²¹³Pb in the g9/2–i11/2–j15/2 shell model with pairing and quadrupole forces, spin 1/2

²¹³Pb is modelled as five neutrons outside an inert ²⁰⁸Pb core, in the finite basis of the orbits 1g9/2, 0i11/2 and 0j15/2 at ε = 0, 0.8 and 1.4 MeV. They interact only through pairing of time-reversed states, with G = 0.1 MeV (so that a J = 0 pair in one orbit gains (j + ½)G), and the force −0.01 MeV·(r₁r₂/b²)² P₂(cos θ₁₂) between distinct nucleons, for oscillator orbitals of length b. Bound E, the lowest of the 317 levels with spin I = 1/2 and either parity.

After allowing for any numerical error, bounds are rounded outwards (lower ones down, upper ones up). Gaps come from the printed numbers.

Diagonal elements of the interaction V, in MeV:
g9/2–g9/2, J = 0, 2, 4, 6, 8: −0.64, −0.09, −0.002, 0.07, 0.02
g9/2–i11/2, J = 1…10: −0.13, −0.10, −0.07, −0.03, 0.02, 0.05, 0.07, 0.06, 0.02, −0.08
g9/2–j15/2, J = 3…12: −0.14, −0.10, −0.05, −0.0005, 0.04, 0.07, 0.08, 0.06, 0.01, −0.10
i11/2–i11/2, J = 0, 2, 4, 6, 8, 10: −0.74, −0.10, −0.04, 0.04, 0.07, 0.01
i11/2–j15/2, J = 2…13: −0.15, −0.12, −0.08, −0.05, −0.01, 0.03, 0.06, 0.08, 0.08, 0.05, −0.01, −0.10
j15/2–j15/2, J = 0, 2, 4, 6, 8, 10, 12, 14: −0.98, −0.15, −0.10, −0.03, 0.04, 0.09, 0.08, −0.02
Between J = 0 pairs in g9/2, i11/2, j15/2, V ≈ [−0.64, −0.55, −0.63; −0.55, −0.74, −0.69; −0.63, −0.69, −0.98].

Average over all determinants of (g9/2)⁵. Pair counts times means of the unrounded V are 10·0.004 for g9/2–g9/2. With Σε = 0, this centroid, taken without regard to spin, is 0.04.

H is the sum over 10 pairs of V + (ε₁ + ε₂)/4, whose lowest eigenvalues are at least −1.676 (J = 0⁺), −0.091 (J = 2⁺), −0.004 (J = 4⁺) and 0.024 (J = 8⁺). So E ≥ 10·(−1.676) ≥ −16.76. By Sasaki's bound one pair state holds at most (5 − 1)/2 = 2 pairs, so filling the multiplets gives E ≥ 2·(−1.676) + 8·(−0.091) ≥ −4.08.

Minimizing ⟨H⟩ over two-body density matrices that obey necessary conditions gives a lower bound. Coupled to good angular momentum, the matrix has 91 entries, with ⟨I²⟩ = 3/4. D, Q and G require ⟨O†O⟩ ≥ 0 for O = aa, a†a† and a†a, and T1 and T2 require ⟨O†O + OO†⟩ ≥ 0 for a†a†a† and a†a†a, in blocks labelled by the rank and parity of O. Where a row's optimum clearly violates a block not yet imposed, one is named.
conditions | blocks, largest size | E ≥ | gap | violated eigenvalue | time
D | 25, 4 | −9.44 | 464% | G(1⁺): −0.52 | 30 ms
DQ | 50, 4 | −9.44 | 464% | G(1⁺): −0.52 | 90 ms
DG | 53, 5 | −2.11 | 108% | T2(3/2⁺): −0.11 | 90 ms
DQG | 78, 5 | −2.11 | 108% | T2(3/2⁺): −0.11 | 0.1 s
+T1 | 117, 24 | −2.11 | 108% | T2(3/2⁺): −0.11 | 0.6 s
+T2 | 160, 73 | −2.05 | 105% | – | 7 s
From above, diagonalization in the better parity sector (11,944 states, 4 s) gives 0.11. So −2.05 ≤ E ≤ 0.11 MeV, with the lower bound from the +T2 row, whose own certificate isn't printed. Gaps to that upper bound are shares of 2.06 MeV, the depth of V's lowest eigenvalue.

In the trial state, the DQG certificate's squares make up its gap of 2.22 MeV (G 90%, D 10%). Of its 28 G blocks, these matter most. Listed, from unrounded values, are the lowest eigenvalue at the DQ optimum, the MeV lost if the block is dropped, its squares' value in the trial state, and the main transitions in its leading square.
block | eigenvalue | loss | value | transitions
(1⁺) | −0.52 | 0.016 | 0.07 | 74% i11/2→i11/2, 24% j15/2→j15/2
(3⁺) | −0.52 | 0.012 | 0.64 | 75% j15/2→j15/2, 19% i11/2→i11/2, 5% g9/2→g9/2
(5⁺) | −0.52 | 0.0082 | 0.66 | 99% j15/2→j15/2

The orbits' occupations (uncertified), and the number of pairs in the fullest J = 0 state:
optimum | g9/2 | i11/2 | j15/2 | pairs
DQ | 1.75 | 1.79 | 1.46 | 6.69
DQG | 3.73 | 0.81 | 0.45 | 2.05
+T1 | 3.73 | 0.81 | 0.45 | 2.05
+T2 | 3.69 | 0.84 | 0.47 | 2.05
diagonalization | 4.94 | 0.05 | 0.01 | 0.03

The lowest level of each of these spins, with the same H, has these two lower bounds and upper bound:
I | DQG | +T2 | E ≤
1/2 | −2.11 | −2.05 | 0.11
3/2 | −2.10 | −2.04 | −0.28
5/2 | −2.09 | −2.02 | −0.45
7/2 | −2.07 | −2.00 | −0.53
9/2 | −2.05 | −1.97 | −1.37
11/2 | −2.02 | −1.92 | −0.88
13/2 | −1.98 | −1.87 | −0.45
These figures can't order I = 1/2, 3/2, 5/2, 7/2, 11/2 or 13/2 against I = 9/2.